Free energy of the spin-½ XY antiferromagnet on the bow-tie lattice at T = 3

The infinite bow-tie lattice has sites A and B in each cell (x,y). The bonds are A–A(1,0), A–B, A–B(−1,0), A–B(0,−1), A–B(−1,−1) and their translates, where a bare letter means cell 0. Each site has Pauli matrices X, Y, Z, and H is the sum of XᵢXⱼ + YᵢYⱼ over bonds. Bound f = −T ln tr e^(−H/T) per site.

Bounds are rounded outwards (lower ones down, upper ones up). Gaps and their scale Δ come from the printed numbers, and Δ is rounded up.

Cover the lattice with copies of a tile of N sites. The product of their Gibbs states gives Nf ≤ −T ln tr e^(−H_tile/T) + ⟨cut bonds⟩ (Gibbs–Bogoliubov). For a lower bound, put bonds related by H's symmetries in one class, and divide each coupling in the tile by the share of its class that the tiles keep. H is then the mean of that tiling's symmetric images, and as f is concave in H, Nf is at least the scaled tile's free energy.

The tile 1 = A, 2 = B has these levels, with Sᶻ = ΣZᵢ/2.
Sᶻ = 0: on ↑↓, ↓↑, [0, 2; 2, 0] gives −2, 2
Sᶻ = ±1: 0
The trace is e^(2/3) + 2 + e^(−2/3) ≈ 4.4612, and the cut bonds average zero, so f ≤ −2.2431. It lacks a class of bond, and so gives no lower bound.

The tile 1 = B(0,−1), 2 = A, 3 = B, 4 = A(1,0), repeated by (2,0) and (1,1), has these levels.
Sᶻ = 0: on ↑↑↓↓, ↑↓↑↓, ↑↓↓↑, ↓↑↑↓, ↓↑↓↑, ↓↓↑↑, [0, 2, 2, 0, 2, 0; 2, 0, 2, 2, 0, 2; 2, 2, 0, 0, 2, 0; 0, 2, 0, 0, 2, 2; 2, 0, 2, 2, 0, 2; 0, 2, 0, 2, 2, 0] gives 1 − √33, −2 (×2), 0, 2, 1 + √33
Sᶻ = ±1: on ↑↑↑↓, ↑↑↓↑, ↑↓↑↑, ↓↑↑↑, [0, 2, 2, 2; 2, 0, 2, 0; 2, 2, 0, 2; 2, 0, 2, 0] gives 1 − √17, −2, 0, 1 + √17
Sᶻ = ±2: 0
The trace is e^(1.582) + 2e^(1.041) + 4e^(2/3) + 5 + e^(−2/3) + 2e^(−1.71) + e^(−2.25) ≈ 24.30, so f ≤ −2.3928. Scaling 1–2, 2–3, 1–4, 2–4, 3–4 by 2 makes the trace e^(3.1630) + 2e^(2.082) + 4e^(4/3) + 5 + e^(−4/3) + 2e^(−3.42) + e^(−4.50) ≈ 60.20, so f ≥ −3.0733.

These are the bounds from the most compact tiles found, with times that leave out that search.
N | bonds kept | f ≥ | f ≤ | time
2 | 1 of 5 | – | −2.2431 | <0.01 s
4 | 5 of 10 | −3.0733 | −2.3928 | <0.01 s
6 | 8 of 15 | −3.0844 | −2.4111 | 0.01 s
8 | 12 of 20 | −2.9693 | −2.4698 | 0.03 s
10 | 16 of 25 | −2.9574 | −2.4969 | 0.1 s
12 | 20 of 30 | −2.9154 | −2.5024 | 2 s

Now order the sites by y, then x, then letter. Give each a shield, a few earlier sites, and let h be its bonds to earlier sites. By strong subadditivity, f is at least the mean over sites of ⟨h⟩ − T[S(site and shield) − S(shield)]. Each term alone is at least −T ln λmax(R), where R is e^(−h/T) traced over the site.
A has the earlier neighbours B(−1,0), A(−1,0), B(0,−1), B(−1,−1), and R has eigenvalues 2.000 (×2), 2.478 (×6), 2.957 (×3), 3.029 (×2), 4.686 (×2), 5.315. Its shield then grows by B(1,−1).
B has the earlier neighbour A, and R = 2.231. Its shield then grows by B(−1,0), B(1,−1), B(0,−1), B(2,−1).
So −(3/2) ln(5.315 × 2.231) gives f ≥ −3.71. The Markov entropy decomposition instead minimizes that mean over density matrices that agree wherever their images under H's symmetries overlap, with shields grown to k sites. Its gap to the best tiling's f ≤ −2.5024 is given relative to Δ = 0.632, the most that the best lower bound lets f lie below −T ln 2.
k | unknown averages | f ≥ | gap/Δ | time
1 | 63 | −2.8967 | 62% | 0.1 s
2 | 63 | −2.8567 | 56% | 0.1 s
3 | 76 | −2.8151 | 49% | 0.1 s
4 | 96 | −2.7296 | 36% | 0.1 s
5 | 449 | −2.7110 | 33% | 1 s

These are some uncertified averages in the density matrices that attain those bounds.
average | k = 1 | k = 2 | k = 5
⟨XX⟩ on A, A(1,0) | −0.035 | −0.107 | −0.116
⟨XX⟩ on A, B | −0.320 | −0.289 | −0.243
⟨XX⟩ on B(−1,0), B(0,−1) | 0.498 | 0.146 | 0.056
⟨XX⟩ on B(−1,0), B(−1,−1) | 0.555 | 0.578 | 0.136
⟨XX⟩ on A(−1,0), B(0,−1) | −0.164 | 0.287 | 0.059
⟨XX⟩ on B(0,−1), B(−1,−1) | 0.498 | 0.124 | 0.100

With translations as the only lattice symmetry, k = 4 gives −2.7330. For comparison, the high-temperature series −T ln 2 − (5/2)T⁻¹ + 2T⁻² + (23/12)T⁻³ is no bound. It is set beside the bounds on f here.
T | k = 4 ≥ | tiles ≤ | series
12 | −8.530 | −8.448 | −8.511
6 | −4.546 | −4.402 | −4.511
3 | −2.730 | −2.502 | −2.620
3/2 | −2.042 | −1.702 | −1.250
3/4 | −1.939 | −1.441 | 4.246